Pairing of 43 active nucleons in orbits of a spherical Nilsson potential: quasi-spin bounds

Above a frozen core, the model keeps six levels (2p3/2, 2p1/2, 0j15/2, 0i11/2, 1g9/2, 0k17/2) at ε = 0, 1.4, 1.9, 2.3, 3.4, 7.4 MeV, with room for 2, 1, 8, 6, 5, 9 time-reversed pairs. Of the 43 nucleons, one in 0j15/2 stays unpaired (seniority 1), and its fixed energy 1.9 is left out. With p_j pairs in level j, and S₊ = Σ S_j₊ creating a pair in any state,
H = 2.8 p₂ + 3.8 p₃ + 4.6 p₄ + 6.8 p₅ + 14.8 p₆ − G S₊S₋, G = 1.5 MeV.
Bound the lowest energy E in this sector.

Bounds are rounded outwards (lower ones down, upper ones up), and the terms that go into them to the safe side. Gaps come from the printed numbers, unless stated otherwise.

Blocking leaves Ω = 2, 1, 7, 6, 5, 9 places for 21 pairs. The levels are quasi-spins 1, 1/2, 7/2, 3, 5/2, 9/2, with S_j₊S_j₋ = p_j(Ω_j − p_j + 1). The Fermi sea p = (2, 1, 7, 6, 5, 0) gives E ≤ 91 − 1.5·(2·1 + 1·1 + 7·1 + 6·1 + 5·1) = 59.5. The total quasi-spin is ≤ 15, so its Casimir gives S₊S₋ ≤ 21·10 = 210 and E ≥ 91 − 1.5·210 = −224. The state φ that attains 210 fills each level to 7/10, and has energy (7/10)·224.2 − 315 ≤ −158.0.

Cauchy–Schwarz. Here the hole ordering S₊S₋ = S₋S₊ + 12 does better. With weights w = 0.083, 0.045, 0.228, 0.19, 0.153, 0.301 of sum 1, S₋S₊ ≤ Σ S_j₋S_j₊/w_j, so H ≥ Σ f_j(p_j) − 18 with convex f_j:
f₁ = −(1.5/0.083)(p + 1)(2 − p), increments 0, 36.1
f₂ = 2.8 p − (1.5/0.045)(p + 1)(1 − p), increments 36.1
f₃ = 3.8 p − (1.5/0.228)(p + 1)(7 − p), increments −29.1, −15.9, −2.8, 10.4, 23.5, 36.7, 49.9
f₄ = 4.6 p − (1.5/0.19)(p + 1)(6 − p), increments −27.0, −11.2, 4.6, 20.4, 36.2, 52.0
f₅ = 6.8 p − (1.5/0.153)(p + 1)(5 − p), increments −22.6, −3.0, 16.6, 36.2, 55.8
f₆ = 14.8 p − (1.5/0.301)(p + 1)(9 − p), increments −20.1, −10.1, −0.2, 9.8, …, 59.7
The 21 smallest increments end at 36.1 (next: 36.2) and give p = (2, 1, 5, 4, 3, 6), so E ≥ 0 + 2.8 − 59.95 − 60.55 − 58.04 − 15.86 − 18 ≥ −209.6.

Pair vibrations (RPA). Close the lowest five levels, with 21 pairs and energy 91. Let b = S_j₋/√Ω_j above and S_j₊/√Ω_j below. Then b†b is at most the number of excitations and [b, b†] ≤ 1, so Bogoliubov's sum of squares for true bosons, if stable, still bounds H from below. Give the bosons the coupling 0.17, and bound the other 1.33 of G by the Casimir. The modes solve
2/z + 1/(z − 2.8) + 7/(z − 3.8) + 6/(z − 4.6) + 5/(z − 6.8) + 9/(14.8 − z) = 1/0.17.
At z = 10.31 the left side is at most 0.19399 + 0.13316 + 1.07527 + 1.05079 + 1.42451 + 2.00446 < 1/0.17, so this chemical potential is stable, and the roots below that are ≤ 0.21, 2.87, 4.17, 5.74 and 10.31. Their shifts from the closed levels give the zero-point energy, so E ≥ 91 − (0.21 − 0) − (2.87 − 2.8) − (4.17 − 3.8) − (5.74 − 4.6) − (10.31 − 6.8) − 1.33·210 ≥ −193.6.

Two-level pieces. Write H as a sum of five pieces, each with one step of the spectrum and a share of G, so that E is at least the sum of their minima. With q pairs above level k, a piece is tridiagonal in q, for two quasi-spins that Perron–Frobenius makes maximal.
k | piece | quasi-spins | q | lowest ≥
1 | 2.8 q − 0.12 S₊S₋ | 1, 14 | 19 to 21 | 29.03
2 | 1 q − 0.06 S₊S₋ | 3/2, 27/2 | 18 to 21 | 6.03
3 | 0.8 q − 0.09 S₊S₋ | 5, 10 | 11 to 20 | −8.03
4 | 2.2 q − 0.27 S₊S₋ | 8, 7 | 5 to 14 | −36.12
5 | 8 q − 0.96 S₊S₋ | 21/2, 9/2 | 0 to 9 | −154.38
Piece 1 has diagonal (30.16, 34.16, 38.64) and off-diagonal −0.12·(√360, √336). Shifted by −29.03, its pivots are 1.13, 0.542, 0.69 > 0.
Piece 2 has diagonal (7.02, 8.5, 10.22, 12.18) and off-diagonal −0.06·(√513, √640, 21). Shifted by −6.03, its pivots are 0.990, 0.605, 0.379, 2.0 > 0.
Summing all five, E ≥ −163.47.

Barta. No off-diagonal element of H is positive, so E is at least the least local energy Hψ/ψ of any ψ > 0. With the amplitude Π x_j^p_j on each placement of the 21 pairs, Hψ/ψ = Σ 2ε_j p_j − G[21 + (Σ p_j/x_j)(Σ (Ω_j − p_j) x_j)]. For x = 1, 0.946, 0.927, 0.912, 0.871, 0.72, the five lowest of the 799 fillings p and the highest are
(2, 1, 7, 2, 0, 9): 171.8 − 1.5·(21 + 25.30131·8.003) ≥ −163.43
(0, 0, 1, 6, 5, 9): 198.6 − 1.5·(21 + 25.8983·8.508) ≥ −163.42
(2, 1, 6, 3, 0, 9): 172.6 − 1.5·(21 + 25.3191·8.018) ≥ −163.42
(2, 1, 7, 1, 1, 9): 174 − 1.5·(21 + 25.353·8.044) ≥ −163.41
(0, 0, 2, 5, 5, 9): 197.8 − 1.5·(21 + 25.8805·8.493) ≥ −163.41
(0, 0, 6, 6, 5, 4): 143.6 − 1.5·(21 + 24.3476·7.473) ≥ −160.83
So E ≥ −163.43.

The projected BCS state (S₁₊ + 0.94 S₂₊ + 0.92 S₃₊ + 0.91 S₄₊ + 0.86 S₅₊ + 0.72 S₆₊)²¹|blocked⟩/21! has a squared norm of about 17227, the t²¹ coefficient of (1 + t)² (1 + 0.8836 t) (1 + 0.8464 t)⁷ (1 + 0.8281 t)⁶ (1 + 0.7396 t)⁵ (1 + 0.5184 t)⁹. It has ⟨p⟩ ≈ 1.54, 0.744, 5.15, 4.39, 3.54, 5.64 and, from unrounded values, Σ 2ε_j⟨p_j⟩ ≤ 149.3739 and ⟨S₊S₋⟩ ≥ 207.46764, so E ≤ 149.3739 − 1.5·207.46764 ≤ −161.827. Barta's least and greatest local energies Hψ/ψ for a converged ψ > 0 (799 components, 40 ms) give −161.831 ≤ E ≤ −161.830, with ⟨p⟩ ≈ 1.54, 0.745, 5.16, 4.38, 3.55, 5.63. That upper bound is a gain of 221.33 MeV on the sea, of which this projected state misses 0.0014%.

The column G = 1.5 gives the gap from each lower bound above to −161.830, as a share of that gain. The other two use their own gains, and retuned, unrounded bounds.
method | G = 0.375 | G = 1.5 | G = 6 | time
Casimir | 243% | 28% | 6.1% | <1 ms
Cauchy–Schwarz | 40% | 22% | 20% | 60 ms
bosons | 95% | 14% | 3.2% | 0.1 s
two-level pieces | 15% | 0.74% | 0.041% | 0.1 s
Barta | 31% | 0.72% | 0.033% | 50 ms